Free energy of a spin-1/2 Heisenberg cluster on a sawtooth ring of 6 triangles

Quantum spins a, b, c, d, e, f, g, h, i, j, k, l of size 1/2 have H = ΣJ S·S′ = a·b + a·l + b·c + c·d + d·e + e·f + f·g + g·h + h·i + i·j + j·k + k·l − 2 (a·c + a·k + c·e + e·g + g·i + i·k). With ħ and Boltzmann's constant 1, bound F = −T ln Z at T = 2.

Bounds are rounded outwards (lower ones down, upper ones up), and the gaps between them come from the printed numbers.

There are 2¹² = 4096 states. With X = S(S + 1) = 3/4, the means mₙ of Hⁿ over them are m₁ = 0, m₂ = ΣJ²XX′/3 = (12×(3/4)² + 6×4×(3/4)²)/3 = 27/4 and, with six triangles, abc, akl, cde, efg, ghi and ijk, m₃ = (2/3)ΣΠ(JX) − ΣJ³XX′/6 = (2/3)(−6×27/32) − (−81/4)/6 = 0. Exact integer traces give the next ones as 3681/32, −675/32, 2817, −231273/128.

Adding angular momenta, b·(a + c) ≥ −1, −2 c·(a + e) ≥ −1, −2 k·(a + i) ≥ −1, l·(a + k) ≥ −1, d·(c + e) ≥ −1, f·(e + g) ≥ −1, −2 g·(e + i) ≥ −1, h·(g + i) ≥ −1 and j·(i + k) ≥ −1, so H ≥ −9. Likewise b·(a + c) ≤ 1/2, −2 c·(a + e) ≤ 2, −2 k·(a + i) ≤ 2, l·(a + k) ≤ 1/2, d·(c + e) ≤ 1/2, f·(e + g) ≤ 1/2, −2 g·(e + i) ≤ 2, h·(g + i) ≤ 1/2 and j·(i + k) ≤ 1/2, so H ≤ 9.

Z/4096 is the mean over the spectrum of φ(x) = exp(−(1/2)x), whose derivatives alternate in sign. A Gauss, Radau or Lobatto rule replaces the spectrum by a few weighted nodes with the same first K moments. It fixes none, one or both of those two ends as nodes, and the others are the roots of an orthogonal polynomial. By Hermite's remainder it overestimates Z if it has a node at −9, and otherwise underestimates it.
K = 2: Radau gives (1/13) φ(−9) + (12/13) φ(3/4) ≈ 6.924 + 0.634, so F ≥ −20.681.
   Radau gives (12/13) φ(−3/4) + (1/13) φ(9) ≈ 1.343 + 0.001, so F ≤ −17.226.
K = 3: Lobatto gives (1/24) φ(−9) + (11/12) φ(0) + (1/24) φ(9) ≈ 3.7507 + 0.9167 + 0.0005, so F ≥ −19.717.
   Gauss, from the roots of 4x² − 27, gives 0.5000 φ(−3√3/2) + 0.5000 φ(3√3/2) ≈ 1.833 + 0.136, so F ≤ −17.990.
K = 4: Radau, from the roots of 792x² − 988x − 4605, gives 0.01083 φ(−9) + 0.5989 φ(−1.867) + 0.3903 φ(3.114) ≈ 0.975 + 1.523 + 0.082, so F ≥ −18.532.
   Radau, from the roots of 792x² + 988x − 4605, gives 0.3903 φ(−3.114) + 0.5989 φ(1.867) + 0.01083 φ(9) ≈ 1.852 + 0.235 + 0.0001, so F ≤ −18.107.
K = 5: Lobatto, from the roots of 81048x² − 3960x − 471245, gives 0.006428 φ(−9) + 0.4980 φ(−2.387) + 0.4896 φ(2.436) + 0.006013 φ(9) ≈ 0.579 + 1.643 + 0.145 + 7×10⁻⁵, so F ≥ −18.359.
   Gauss, from the roots of 5928x³ + 1800x² − 101023x − 12150, gives 0.18475 φ(−4.2236) + 0.60415 φ(−0.12011) + 0.2111 φ(4.040) ≈ 1.5266 + 0.6415 + 0.0280, so F ≤ −18.208.
K = 6: Radau, from the roots of x³ − 1.33950x² − 14.9919x + 7.50432, gives 0.0022118 φ(−9) + 0.271654 φ(−3.52204) + 0.56587 φ(0.4871) + 0.16026 φ(4.374) ≈ 0.1991 + 1.5806 + 0.4436 + 0.0180, so F ≥ −18.250.
   Radau, from the roots of x³ + 1.8229x² − 15.146x − 10.883, gives 0.1355 φ(−4.601) + 0.57412 φ(−0.6834) + 0.28841 φ(3.461) + 0.0019486 φ(9) ≈ 1.352 + 0.808 + 0.051 + 2×10⁻⁵, so F ≤ −18.222.

Twenty traces took 37 s. Gaps are relative to −T ln 4096 − F, which is 1.60 at the last row's midpoint, and K = 11 is skipped.
K | F ≥ | F ≤ | gap
6 | −18.250 | −18.222 | 1.8%
7 | −18.2388 | −18.2314 | 0.46%
8 | −18.2335 | −18.2323 | 0.075%
9 | −18.23304 | −18.23278 | 0.016%
10 | −18.232852 | −18.232818 | 0.0021%
12 | −18.23283493 | −18.23283425 | 4.3×10⁻⁵%
For the lower bound at K = 6, the bond-by-bond floor −12 gives −18.271, and the floor −7.90 from a certified diagonalization gives −18.244.

The susceptibility has χT = tr M²e^(−H/T)/Z, with M = ΣSᶻ. The same rules bound that trace, on the spectrum weighted by M², and it is divided by the opposite bound on Z. The mean of M² over all states is ΣX/3 = 3, that of M²H is (2/9)ΣJXX′ = 0, and higher powers of H give 69/4, 45/16, 8073/32, 5115/64. With K = 12:
T | F ≥ | F ≤ | χT ≥ | χT ≤
8 | −66.963 | −66.962 | 2.975 | 2.976
4 | −34.102 | −34.101 | 2.903 | 2.904
2 | −18.233 | −18.232 | 2.637 | 2.638
1 | −11.177 | −11.175 | 1.899 | 1.903
1/2 | −8.75 | −8.61 | 0.67 | 1.18